Classical spins with Kitaev, off-diagonal and pseudo-dipolar terms on the pyrochlore lattice, with J₁, K₁, Γ₁ and P₂

The infinite pyrochlore lattice has sites (0,0,0), (1,1,0), (1,0,1), (0,1,1), repeated with periods (2,2,0), (2,0,2) and (0,2,2), with metric R² = x² + y² + z². Each site has a classical unit vector S in three dimensions, and each pair of class 1 has the energy J₁ S·S′ + K₁ S_γS′_γ − Γ₁ n_αn_β(S_αS′_β + S_βS′_α) and each pair of class 2 has the energy P₂(n·S)(n·S′). For the separation (x, y, z) from S to S′, n is the shortest integer vector along it, γ is the axis on which n vanishes, and α, β are the axes on which n is not zero.

class | R² | example | pairs per site
1 | 2 | (0,0,0) to (1,1,0) | 3
2 | 6 | (0,0,0) to (2,−1,1) | 6

Bound the ground-state energy per site, E₀, for (J₁, K₁, Γ₁, P₂) = (5, 6, −6, −2), (−3, −2, −3, 2), (6, 5, 4, −2) and (−6, −1, −6, 2).

Decimal bounds are rounded outwards (lower ones down, upper ones up). Gaps come from the printed bounds.

The Luttinger–Tisza method relaxes |S| = 1 on every site to ⟨|S|²⟩ = 1 on average. The energy is then a quadratic form in Fourier modes, so E₀ ≥ min λ(k), where λ is the lowest eigenvalue of Λ = ½ Σ M e^(ik·r), summed over the separations r from one sublattice to another, with M the matrix of a bond S·MS′. Here k·r = ux + vy + wz, and the sublattices are those of (0,0,0), (0,1,1), (1,0,1) and (1,1,0). The entries of Λ are too long to list.

Symmetric points of the zone, with some exact eigenvalues, are:
k₁ = (0°, 0°, 0°): −J₁ − K₁ − Γ₁ − 10P₂ (×3), K₁ + 2P₂ − J₁ − Γ₁ (×2), K₁ + 2Γ₁ + 8P₂ − J₁, and six more
k₂ = (90°, 0°, 0°): J₁ + K₁ − 8P₂ (×2), J₁ + Γ₁ − 4P₂ (×2), J₁ − Γ₁ (×2), Γ₁ − J₁ (×2), 4P₂ − J₁ − Γ₁ (×2), 8P₂ − J₁ − K₁ (×2)
k₃ = (90°, 45°, 0°)
k₄ = (45°, 45°, 45°): −J₁ − K₁ − Γ₁ − 8P₂, 0 (×3), and eight more

For (5, 6, −6, −2), the largest singular value of M is 11 in class 1 and 12 in class 2, so term by term E₀ ≥ −3·11 − 6·12 = −105.
In floating point, λ = −27, −27, −27.5825, −25.7398 at the symmetric points. The least found is −29.9038, at k = (58°, 58°, 0°). A grid of N steps along each reciprocal period misses at most B(2π/N)²/8, where B sums bounds on Λ's second derivatives in those phases. With B = 369/4, the grids N = 8, 64, 8192 (refined only where needed, in interval arithmetic) have the least λ = −29.3323, −29.8956, −29.9038, and so prove E₀ ≥ −36.5, −30.01, −29.9039, in 30 s. The eigenvector there would need |S|² = (1.36, 0.64, 0.64, 1.36) on the sublattices.
Noncoplanar spins, optimized in the 12-site cell with periods (2,0,2), (0,4,0), (−2,2,4) (directions not listed), have energies per site, coupling by coupling, of (−4.2672, −2.7858, −4.8060, −16.1082) and E ≤ −27.9672. So −29.9039 ≤ E₀ ≤ −27.9672. Relative to the size of the upper bound, the gaps were 275% (terms) and 6.9% (Luttinger–Tisza).

For (−3, −2, −3, 2), the largest singular value of M is 6 in class 1 and 12 in class 2, so term by term E₀ ≥ −3·6 − 6·12 = −90.
Here λ = −12, −21, −28.4831, −32.9722 at the symmetric points. The least found is −33.1643, at k = (60.5°, 60.5°, 0°). With B = 177/2, the grids N = 8, 64, 8192 have the least λ = −32.9722, −33.16335, −33.16427, and so prove E₀ ≥ −39.8, −33.27, −33.1643, in 50 s. The eigenvector there would need |S|² = (1.03, 0.97, 0.97, 1.03) on the sublattices.
Noncoplanar spins, optimized in the 32-site cell with periods (4,4,0), (4,0,4), (0,4,4) (directions not listed), have energies (−5.53689, −1.68783, −3.42351, −21.51635) and E ≤ −32.1645. So −33.1643 ≤ E₀ ≤ −32.1645. The gaps were 180% (terms) and 3.1% (Luttinger–Tisza).

For (6, 5, 4, −2), the largest singular value of M is 11 in class 1 and 12 in class 2, so term by term E₀ ≥ −3·11 − 6·12 = −105.
Here λ = −9, −27, −21.1670, −23.0599 at the symmetric points. The least found is −27, at k₂. With B = 183/2, the grids N = 8, 64, 8192 each have the least λ = −27, and so prove E₀ ≥ −34.1, −27.12, −27.0001, in 10 s.
Collinear spins with periods (2,0,2), (2,0,−2), (0,4,0), pointing along [0,1,0] at (0,0,0), (0,1,1), (3,3,0), (3,2,1); [0,−1,0] at (1,1,0), (1,0,1), (2,2,0), (2,3,1), have energies (−6, −5, 0, −16) and E = −27. So −27.0001 ≤ E₀ ≤ −27. The gaps were 289% (terms) and 0.00037% (Luttinger–Tisza, all from the grid and rounding).

For (−6, −1, −6, 2), the largest singular value of M is 12 in class 1 and 12 in class 2, so term by term E₀ ≥ −3·12 − 6·12 = −108.
Here λ = −11.4853, −23, −33.5888, −42.0465 at the symmetric points. The least found is −42.0465, at k₄. With B = 93, the grids N = 8, 64, 8192 each have the least λ = −42.04646, and so prove E₀ ≥ −49.3, −42.16, −42.0465, in 10 s. The eigenvector at (45°, 45°, 45°) would need |S|² = (0, 4/3, 4/3, 4/3) on the sublattices.
Noncoplanar spins, optimized in the 32-site cell with periods (4,4,0), (4,0,4), (0,4,4) (directions not listed), have energies (−11.1248, −0.8308, −6.8755, −21.4792) and E ≤ −40.3103. So −42.0465 ≤ E₀ ≤ −40.3103. The gaps were 168% (terms) and 4.3% (Luttinger–Tisza).